The saturation field of a Heisenberg magnet on an infinite decorated chain of four sites per cell

Site i has spin sᵢ and spin vector Sᵢ (ħ = 1). H is the sum of h over all shifts of the site numbers by multiples of 4. When −BΣᵢ Sᵢᶻ is added, the fully polarized state is a ground state exactly when B ≥ B*. Enclose B* for
  (a) h = 2S₁·S₂ + 3S₁·S₃ + 2S₃·S₄ + 2S₃·S₅ + 2S₄·S₇, with all spins 1
  (b) h = 3S₁·S₂ + 3S₁·S₃ + 3S₃·S₄ + S₃·S₅ + 3S₄·S₇, with all spins 1
  (c) h = S₁·S₂ + S₁·S₃ + S₃·S₄ + S₃·S₅ + S₄·S₇, with spin 2 on sites 1 and 2; 1 on sites 3 and 4
  (d) h = S₁·S₂ + S₁·S₃ + 4S₃·S₄ + S₃·S₅ + 3S₄·S₇, with all spins 1/2

Bounds are rounded outwards (lower ones down, upper ones up). Percentages come from the rounded numbers as printed.

(a) Put nᵢ = sᵢ − Sᵢᶻ ≥ 0 and let J be the couplings. Counted from the polarized state, the energy is Σ Jnᵢnⱼ + Σ (B − Σⱼ Jsⱼ)nᵢ plus the transverse exchange. With |A|² = A†A, that exchange is the cross part of W/2, where
  W = (1/2)|S₁⁺ + 4S₂⁺|² + (2/15)|3S₁⁺ + 2S₃⁺|² + (11/60)|4S₁⁺ + 3S₃⁺|² + (17/20)|S₃⁺ + 2S₄⁺|² + (1/10)|S₃⁺ + 3S₄⁺|² + (1/6)|3S₃⁺ + 4S₅⁺|² + (2/3)|3S₄⁺ + S₇⁺|² + translates.
The rest of W is Σ κᵢSᵢ⁻Sᵢ⁺, and Sᵢ⁻Sᵢ⁺ = nᵢ(2sᵢ + 1 − nᵢ) ≤ 2sᵢnᵢ. Both W and Σ Jnᵢnⱼ are nonnegative and can be dropped. So no number of flips lowers the energy once B ≥ Σⱼ Jsⱼ + κᵢsᵢ at every site:
site | Σⱼ Jsⱼ | κᵢ | field
1 | 7 | 1/2 + 6/5 + 44/15 + 8/3 = 73/10 | 143/10
2 | 2 | 8 | 10
3 | 9 | 8/15 + 33/20 + 17/20 + 1/10 + 3/2 + 2/3 = 53/10 | 143/10
4 | 4 | 17/5 + 9/10 + 6 = 103/10 | 143/10
So B* ≤ 143/10.

One magnon, made by Σ uᵢSᵢ⁻, lowers the energy if B < Σ Jsᵢsⱼ(uᵢ − uⱼ)²/Σ sᵢuᵢ². With u = (−5, 1, 7, −3) in every cell,
  B* ≥ [2·6² + 5·12² + 4·10²]/[5² + 1² + 7² + 3²] = 298/21 ≥ 14.1904.

Hence 14.1904 ≤ B* ≤ 14.3, a gap of 0.77% of the lower bound.

(b) Now
  W = (3/4)|S₁⁺ + 4S₂⁺|² + (3/2)|2S₁⁺ + S₃⁺|² + (1/2)|2S₃⁺ + 3S₄⁺|² + (1/2)|S₃⁺ + 2S₅⁺|² + (3/4)|2S₄⁺ + S₇⁺|² + (1/4)|3S₄⁺ + 2S₇⁺|² + translates.
It is enough that B reach these fields:
site | Σⱼ Jsⱼ | κᵢ | field
1 | 7 | 3/4 + 6 + 2 = 35/4 | 63/4
2 | 3 | 12 | 15
3 | 10 | 3/2 + 2 + 1/2 + 3/4 + 1 = 23/4 | 63/4
4 | 6 | 9/2 + 3 + 9/4 = 39/4 | 63/4
So B* ≤ 63/4.

With u = (−4, 1, 8, −5) in every cell,
  B* ≥ [3·5² + 4·12² + 6·13²]/[4² + 1² + 8² + 5²] = 1665/106 ≥ 15.7075.

Hence 15.7075 ≤ B* ≤ 15.75, a gap of 0.27% of the lower bound.

(c) Now
  W = (3/13)|S₁⁺ + 3S₂⁺|² + (1/13)|S₁⁺ + 4S₂⁺|² + |S₁⁺ + S₃⁺|² + (5/39)|S₃⁺ + 3S₄⁺|² + (2/13)|S₃⁺ + 4S₄⁺|² + |S₃⁺ + S₅⁺|² + (1/3)|3S₄⁺ + S₇⁺|² + translates.
It is enough that B reach these fields:
site | Σⱼ Jsⱼ | κᵢ | field
1 | 4 | 3/13 + 1/13 + 1 + 1 = 30/13 | 112/13
2 | 2 | 27/13 + 16/13 = 43/13 | 112/13
3 | 6 | 1 + 5/39 + 2/13 + 1 + 1/3 = 34/13 | 112/13
4 | 2 | 15/13 + 32/13 + 3 = 86/13 | 112/13
So B* ≤ 112/13.

With u = (−3, 1, 6, −2) in every cell,
  B* ≥ [4·4² + 4·9² + 2·8²]/[2·3² + 2·1² + 6² + 2²] = 43/5 = 8.6.

Hence 8.6 ≤ B* ≤ 8.6154, a gap of 0.18% of the lower bound.

(d) Now
  W = |S₁⁺ + S₂⁺|² + (1/4)|4S₁⁺ + S₃⁺|² + (19/7)|S₃⁺ + S₄⁺|² + (3/28)|3S₃⁺ + 4S₄⁺|² + (1/4)|S₃⁺ + 4S₅⁺|² + (1/4)|4S₄⁺ + 3S₇⁺|² + translates.
It is enough that B reach these fields:
site | Σⱼ Jsⱼ | κᵢ | field
1 | 3/2 | 1 + 4 + 4 = 9 | 6
2 | 1/2 | 1 | 1
3 | 9/2 | 1/4 + 19/7 + 27/28 + 1/4 + 9/4 = 45/7 | 54/7
4 | 7/2 | 19/7 + 12/7 + 4 = 59/7 | 54/7
So B* ≤ 54/7.

With u = (−1, 0, 5, −4) in every cell,
  B* ≥ [(1/4)·1² + (1/2)·6² + (7/4)·9²]/[(1/2)·1² + (1/2)·5² + (1/2)·4²] = 160/21 ≥ 7.6190.

Hence 7.6190 ≤ B* ≤ 7.7143, a gap of 1.3% of the lower bound.